A sum of squares for a multi-spin Ising model in a transverse field on an infinite decorated chain of three sites per cell

Each site has a spin ½ with Pauli matrices X, Y, Z, and a string is a product of these. H is the sum of h over all shifts of the site numbers by multiples of 3. Enclose the ground-state energy per cell, e₀, for
  (a) h = −Z₂Z₅Z₆ − 3X₁ − 3X₂ − 3X₃
  (b) h = −3Z₂Z₅Z₆ − 3X₁ − X₂ − X₃
  (c) h = Z₂Z₅Z₆ − 2X₁ − 2X₂ − 2X₃
  (d) h = 2Z₂Z₅Z₆ − 5X₁ − 3X₂ − 5X₃

Bounds are rounded outwards (lower ones down, upper ones up). Unless stated otherwise, percentages come from the rounded numbers as printed.

(a) Giving each term its own lowest eigenvalue, e₀ ≥ −10. The aim is to write the energy as a constant plus squares A†A, whose means cannot be negative. H is unchanged by shifts. Average the ground state over them, and write ≃ between operators that then have equal means. In A†A, two strings with real coefficients leave a cross term only if they commute, and a relative factor i reverses that. Take
  A₁ = 6 − Z₂Z₅Z₆ − 3X₅ − 3X₆
    A₁² = 55 − 12Z₂Z₅Z₆ − 36X₅ − 36X₆ + 18X₅X₆ ≃ 55 − 12Z₂Z₅Z₆ − 36X₂ − 36X₃ + 18X₂X₃
Let W = A₁², and compare it with the energy term by term:
operator | coefficient in W | in 12h
Z₂Z₅Z₆ | −12 | −12
X₁ | 0 | −36
X₂ | −36 | −36
X₃ | −36 | −36
X₂X₃ | 18 | 0
1 | 55 | 0
So 12h ≃ W − 55 − 36X₁ − 18X₂X₃. As ⟨W⟩ ≥ 0 and no string's mean exceeds 1 in size, e₀ ≥ (−55 − 36 − 18)/12 = −109/12 ≥ −9.0834.

For an upper bound, take the state with X₁ = X₂ = X₃ = 1, repeated every three sites. Only products of the fixed strings have nonzero means, so ⟨Z₂Z₅Z₆⟩ = 0. This gives ⟨h⟩ = −3 − 3 − 3 = −9.

Hence −9.0834 ≤ e₀ ≤ −9, a gap of 0.93% of the trial energy's depth below the spectrum's mean (at 0). A ring of 12 sites gives −9.056 (uncertified).

(b) Term by term, e₀ ≥ −8. Average as before. Take
  A₁ = 4 − 3Z₂Z₅Z₆ − X₅ − X₆
    A₁² = 27 − 24Z₂Z₅Z₆ − 8X₅ − 8X₆ + 2X₅X₆ ≃ 27 − 24Z₂Z₅Z₆ − 8X₂ − 8X₃ + 2X₂X₃
Let W = A₁²:
operator | in W | in 8h
Z₂Z₅Z₆ | −24 | −24
X₁ | 0 | −24
X₂ | −8 | −8
X₃ | −8 | −8
X₂X₃ | 2 | 0
1 | 27 | 0
So 8h ≃ W − 27 − 24X₁ − 2X₂X₃. Thus e₀ ≥ (−27 − 24 − 2)/8 = −53/8 = −6.625.

For an upper bound, start from the state with X₁ = X₂ = X₃ = 1, repeated every three sites. With c = cos θ and s = sin θ, U = exp(iθG/2) has U†PU = cP + i·sPG if P anticommutes with G. Apply U, with all its repeats, for
  G = Z₂Z₅Y₆, c₁ = 3/5, s₁ = 4/5
Only products of the fixed strings have nonzero means in the starting state, so ⟨Z₂Z₅Z₆⟩ = s₁ = 4/5, ⟨X₁⟩ = 1, ⟨X₂⟩ = c₁² = 9/25, ⟨X₃⟩ = c₁ = 3/5. This gives ⟨h⟩ = −3·(4/5) − 3 − 9/25 − 3/5 = −6.36.

Hence −6.625 ≤ e₀ ≤ −6.36, a gap of 4.2% of the trial energy's depth below the spectrum's mean (at 0). A ring of 12 sites gives −6.396.

(c) Term by term, e₀ ≥ −7. Average as before. Take
  A₁ = 3X₂ − 3X₃ − iY₂Z₅Z₆
    A₁†A₁ = 19 − 18X₂X₃ + 6Z₂Z₅Z₆
  A₂ = 6 + Z₂Z₅Z₆ − 3X₅ − 3X₆
    A₂² = 55 + 12Z₂Z₅Z₆ − 36X₅ − 36X₆ + 18X₅X₆ ≃ 55 + 12Z₂Z₅Z₆ − 36X₂ − 36X₃ + 18X₂X₃
Let W = A₁†A₁ + A₂²:
operator | in W | in 18h
Z₂Z₅Z₆ | 6 + 12 = 18 | 18
X₁ | 0 | −36
X₂ | −36 | −36
X₃ | −36 | −36
X₂X₃ | −18 + 18 = 0 | 0
1 | 19 + 55 = 74 | 0
So 18h ≃ W − 74 − 36X₁. Thus e₀ ≥ (−74 − 36)/18 = −55/9 ≥ −6.1112.

For an upper bound, start from the state with X₁ = X₂ = X₃ = 1, repeated every three sites. Apply U, with all its repeats, for
  G = Z₂Z₅Y₆, c₁ = 40/41, s₁ = −9/41
Then ⟨Z₂Z₅Z₆⟩ = s₁ = −9/41, ⟨X₁⟩ = 1, ⟨X₂⟩ = c₁² = 1600/1681, ⟨X₃⟩ = c₁ = 40/41. This gives ⟨h⟩ = −9/41 − 2 − 2·(1600/1681) − 2·(40/41) ≤ −6.0743.

Hence −6.1112 ≤ e₀ ≤ −6.0743, a gap of 0.61% of the trial energy's depth below the spectrum's mean (at 0). A ring of 12 sites gives −6.083. Of the unrounded lower bound's slack in that ring, in shares rounded to add up, the squares in turn hold 51%, 49%, and the leftover terms 0%.

(d) Term by term, e₀ ≥ −15. Average as before. Take
  A₁ = 8 + 2Z₂Z₅Z₆ − 3X₅ − 5X₆
    A₁² = 102 + 32Z₂Z₅Z₆ − 48X₅ − 80X₆ + 30X₅X₆ ≃ 102 + 32Z₂Z₅Z₆ − 48X₂ − 80X₃ + 30X₂X₃
Let W = A₁²:
operator | in W | in 16h
Z₂Z₅Z₆ | 32 | 32
X₁ | 0 | −80
X₂ | −48 | −48
X₃ | −80 | −80
X₂X₃ | 30 | 0
1 | 102 | 0
So 16h ≃ W − 102 − 80X₁ − 30X₂X₃. Thus e₀ ≥ (−102 − 80 − 30)/16 = −53/4 = −13.25.

For an upper bound, start from the state with X₁ = X₂ = X₃ = 1, repeated every three sites. Apply U, with all its repeats, for
  G = Z₂Z₅Y₆, c₁ = 40/41, s₁ = −9/41
Then ⟨Z₂Z₅Z₆⟩ = s₁ = −9/41, ⟨X₁⟩ = 1, ⟨X₂⟩ = c₁² = 1600/1681, ⟨X₃⟩ = c₁ = 40/41. This gives ⟨h⟩ = 2·(−9/41) − 5 − 3·(1600/1681) − 5·(40/41) ≤ −13.1725.

Hence −13.25 ≤ e₀ ≤ −13.1725, a gap of 0.59% of the trial energy's depth below the spectrum's mean (at 0). A ring of 12 sites gives −13.181.